Building the Kantorovich potential of three atoms on 10 sites of a triangular lattice

A finite lattice model has three atoms, at most one per site. Along two unit vectors at 60°, the sites are A (3,0), B (0,1), C (1,1), D (2,1), E (3,1), F (0,2), G (1,2), H (2,2), J (0,3), K (1,3):

       A
  B C D E
   F G H
    J K

The soft-core pair energy 200/(1 + r⁶/8) is rounded to w = 178, 46, 22, 5, 2 at squared distances r² = 1, 3, 4, 7, 9. The mean occupations are ρ = A 0.2, B 0.2, C 0.4, D 0.4, E 0.2, F 0.3, G 0.4, H 0.3, J 0.3, K 0.3. A plan is a mixture of configurations (lists of occupied sites) with these means, and V is the least mean repulsion of any plan. No quantum state with these occupations has less.

The pair energies are
  B   C   D   E   F   G   H   J   K
A 5  46 178 178   5  22  46   2   5
B   178  22   2 178  46   5  22   5
C       178  22 178 178  46  46  22
D           178  46 178 178  22  46
E                 5  46 178   5  22
F                   178  22 178  46
G                       178 178 178
H                            46 178
J                               178

Given any potential u on the sites, call a configuration's repulsion minus its sum of u its net energy. If c is the lowest of the 120 net energies, averaging gives V ≥ c + Σ u_i ρ_i. Start from the Hartree potential Σ_{j≠i} w_ij ρ_j, rounded: u = A 152, B 163, C 279, D 306, E 197, F 272, G 379, H 280, J 225, K 225. The lowest is DFK, with c = 138 − 306 − 272 − 225 = −665, so V ≥ −665 + 788.6 = 123.6.

If every lowest configuration has at most k atoms in a set S, but ρ(S) > k, raising u on S by δ gains δ(ρ(S) − k), until a fuller configuration ties. Each step scans many sets for an S with a large gain. It lists the configurations that are lowest, then one that ties with them soonest and its present net energy. A site written twice counts double, and is raised by 2δ.
1. S = ACG has ρ = 1 but gets none from DFK. CHJ has 1 there, at 138 − 279 − 280 − 225 = −646, so δ = 19. Now u = (171, 163, 298, 306, 197, 272, 398, 280, 225, 225), c = −665, V ≥ 142.6.
2. S = ADEGHJK has ρ = 2.1 but gets 2 from CHJ, DFK. AGH has 3 there, at 246 − 171 − 398 − 280 = −603, so δ = 62. Now u = (233, 163, 298, 368, 259, 272, 460, 342, 287, 287), c = −789, V ≥ 148.8.
3. S = CDG has ρ = 1.2 but gets 1 from AGH, CHJ, DFK. CEG has 2 there, at 246 − 298 − 259 − 460 = −771, so δ = 18. Now u = (233, 163, 316, 386, 259, 272, 478, 342, 287, 287), c = −807, V ≥ 152.4.
4. S = ABCD has ρ = 1.2 but gets 1 from AGH, CEG, CHJ, DFK. ABG has 2 there, at 73 − 233 − 163 − 478 = −801, so δ = 6. Now u = (239, 169, 322, 392, 259, 272, 478, 342, 287, 287), c = −813, V ≥ 153.6.
5. S = DGJ has ρ = 1.1 but gets 1 from ABG, AGH, CEG, CHJ, DFK. AGJ has 2 there, at 202 − 239 − 478 − 287 = −802, so δ = 11. Now u = (239, 169, 322, 403, 259, 272, 489, 342, 298, 287), c = −824, V ≥ 154.7.
6. S = BDEH has ρ = 1.1 but gets at most 1 from ABG, AGH, AGJ, CEG, CHJ, DFK. BEG has 2 there, at 94 − 169 − 259 − 489 = −823, so δ = 1. Now u = (239, 170, 322, 404, 260, 272, 489, 343, 298, 287), c = −825, V ≥ 154.8.
7. S = DGJ has ρ = 1.1 but gets 1 from ABG, AGH, BEG, CEG, CHJ, DFK. AGJ has 2 there, at 202 − 239 − 489 − 298 = −824, so δ = 1. Now u = (239, 170, 322, 405, 260, 272, 490, 343, 299, 287), c = −826, V ≥ 154.9.
8. S = AABCDDEEFHJ has ρ = 3.1 but gets 3 from ABG, AGH, AGJ, BEG, CEG, CHJ, DFK. BDJ has 4 there, at 66 − 170 − 405 − 299 = −808, so δ = 18. Now u = (275, 188, 340, 441, 296, 290, 490, 361, 317, 287), c = −880, V ≥ 156.7.

The lowest configurations can now be mixed into ρ, and such a plan attains the bound:
probability | configuration | repulsion | sum of u
0.3 | DFK | 46 + 46 + 46 = 138 | 1018
0.2 | CEG | 22 + 178 + 46 = 246 | 1126
0.2 | CHJ | 46 + 46 + 46 = 138 | 1018
0.1 | ABG | 5 + 22 + 46 = 73 | 953
0.1 | AGH | 22 + 46 + 178 = 246 | 1126
0.1 | BDJ | 22 + 22 + 22 = 66 | 946
Hence V = 0.3·138 + 0.2·246 + 0.2·138 + 0.1·73 + 0.1·246 + 0.1·66 = 156.7, which is 237.7 below the mean field, Σ_{i<j} w_ij ρ_i ρ_j = 394.4. Relative to that 237.7, the gap was 14% initially, 3.3% after step 2, 1.3% after step 4, 0.80% after step 6 and 0.76% after step 7.

An error in the potential leaves the bound valid, at this price:
change | a lowest configuration | change in c | change in Σ u_i ρ_i | loss
u_C + 5 | CEG | −5 | 2 | 3
u_C − 5 | ABG | 0 | −2 | 2
u_G + 5 | ABG | −5 | 2 | 3
u_G − 5 | BDJ | 0 | −2 | 2
u_H + 5 | AGH | −5 | 1.5 | 3.5
u_H − 5 | ABG | 0 | −1.5 | 1.5
u_K + 5 | DFK | −5 | 1.5 | 3.5
u_K − 5 | ABG | 0 | −1.5 | 1.5